An interlayer exciton in a magnetic field

The carriers' planes are d = 0.5 apart, so v = 1/√(r² + 0.25). In excitonic units the relative motion in the continuum plane has H = −½∇² + V, with V = −v + 0.125r² for equal masses and zero pseudomomentum in a field B = 1. Enclose E, the lowest level with angular momentum m = 2.

Bounds are rounded outwards (lower ones down, upper ones up), and coefficients so as to lower each tangent and raise the parabola. Gaps and percentages come from the printed numbers.

On radial functions, with measure r dr, H = −½(d²/dr² + (1/r)d/dr) + 2/r² + V. Near 0, v ≈ 2 − 4r², and far out v ≈ 1/r − 0.125/r³. Since V ≥ −1/r, the Coulomb level with no nodes, n = 5/2, gives E ≥ −1²/(2·2.5²) = −2/25. V is convex in 1/r, so it lies above its tangent at r = 2, 1.471 − 2.914/r. Hence E ≥ 1.471 − 2.914²/(2·2.5²) ≥ 0.791. V is concave in r², so it lies below the parabola −0.6277 + 0.1634r² that touches at r = 2.3. Its frequency is ω = √0.3268, so E ≤ −0.6277 + 3ω ≤ 1.0873.

The positive function ψ = r² (r + 22)^(264) exp(−12.2r) has
  Hψ/ψ = V − 74.42 + 0.5/r + 3250.8/(r + 22) − 34716/(r + 22)².
Interval arithmetic shows that this exceeds 1.01 everywhere, so by Barta's theorem E does too.
Some values, each from the unrounded v:
r | r·v | V | tangent | parabola | Hψ/ψ
0.07 | 0.139 | −1.98 | −40.2 | −0.627 | 6.76
0.2 | 0.371 | −1.85 | −13.1 | −0.621 | 2.22
0.5 | 0.707 | −1.38 | −4.36 | −0.587 | 1.10
1 | 0.894 | −0.769 | −1.44 | −0.464 | 1.02
2 | 0.970 | 0.0149 | 0.0140 | 0.0259 | 1.02
3 | 0.986 | 0.796 | 0.500 | 0.843 | 1.03
5 | 0.995 | 2.93 | 0.888 | 3.46 | 1.38
10 | 0.999 | 12.4 | 1.18 | 15.7 | 5.72

Temple's E ≥ ⟨H⟩ − variance/(ρ − ⟨H⟩) needs a floor ρ under all but one level of m = 2. The tangent at r = 2.5, with n = 7/2, gives 2.328 − 4.85²/(2·3.5²) ≥ 1.367. Counting nodes in a staircase below V gives ρ = 2.04. The trial φ = r² (1 + 1.7r)exp(−1.7r) has Hφ = r² (8.67 − 2.4565r)exp(−1.7r) + Vφ, so ⟨H⟩ ≈ 0.8670 − 0.4975 + 0.7007 = 1.0702, the first term being kinetic, with variance 0.0988. Subtracting 0.0988/0.970 gives E ≥ 0.96.

Lehmann's and Ritz's bounds from r² (1 + αr)exp(−αr), with a geometric sequence of α chosen afresh in each row. The moments (uncertified) are Ritz's, and the variance is that of the mixture with the highest Temple bound. Gaps are relative to the last ⟨v⟩.
functions | first α | ratio | ⟨r⟩ | ⟨v⟩ | variance | lower | upper | gap/⟨v⟩ | seconds, given the α
1 | 1.7 | – | 2.22 | 0.498 | 0.099 | 0.96 | 1.08 | 0.24 | 0.004
2 | 2 | 1.2 | 2.20 | 0.490 | 0.029 | 1.012 | 1.040 | 0.057 | 0.006
3 | 2.3 | 1.2 | 2.16 | 0.493 | 0.018 | 1.020 | 1.033 | 0.027 | 0.01
5 | 2 | 1.2 | 2.17 | 0.491 | 0.011 | 1.0259 | 1.0303 | 0.0090 | 0.01
8 | 2 | 1.2 | 2.17 | 0.490 | 1.7e-4 | 1.02908 | 1.02924 | 3.3e-4 | 0.01
12 | 0.7 | 1.2 | 2.17 | 0.490 | 2.2e-5 | 1.029192 | 1.029210 | 3.7e-5 | 0.02
17 | 0.5 | 1.2 | 2.17 | 0.490 | 9.2e-7 | 1.02920762 | 1.02920850 | 1.8e-6 | 0.02

So 1.02920762 ≤ E ≤ 1.02920850. Half of the variance comes from r < 2.3 with one function, and from r < 5.2 with 17. Relative to ⟨v⟩, the earlier lower bounds fall short of the best upper one by 226% (Coulomb), 49% (tangent) and 3.9% (Barta).

Some low levels:
m, level | tangent | parabola | lower | upper
0, 1 | −0.896 | −0.269 | −0.48163 | −0.48160
1, 1 | 0.143 | 0.488 | 0.38050 | 0.38051
0, 2 | 0.143 | 1.0873 | 0.87884 | 0.87887
2, 1 | 0.791 | 1.0873 | 1.02920 | 1.02921
1, 2 | 0.791 | 1.646 | 1.49324 | 1.49341
0, 3 | 0.791 | 2.185 | 1.98671 | 1.98758
So 2p lies at least 0.498 below 2s.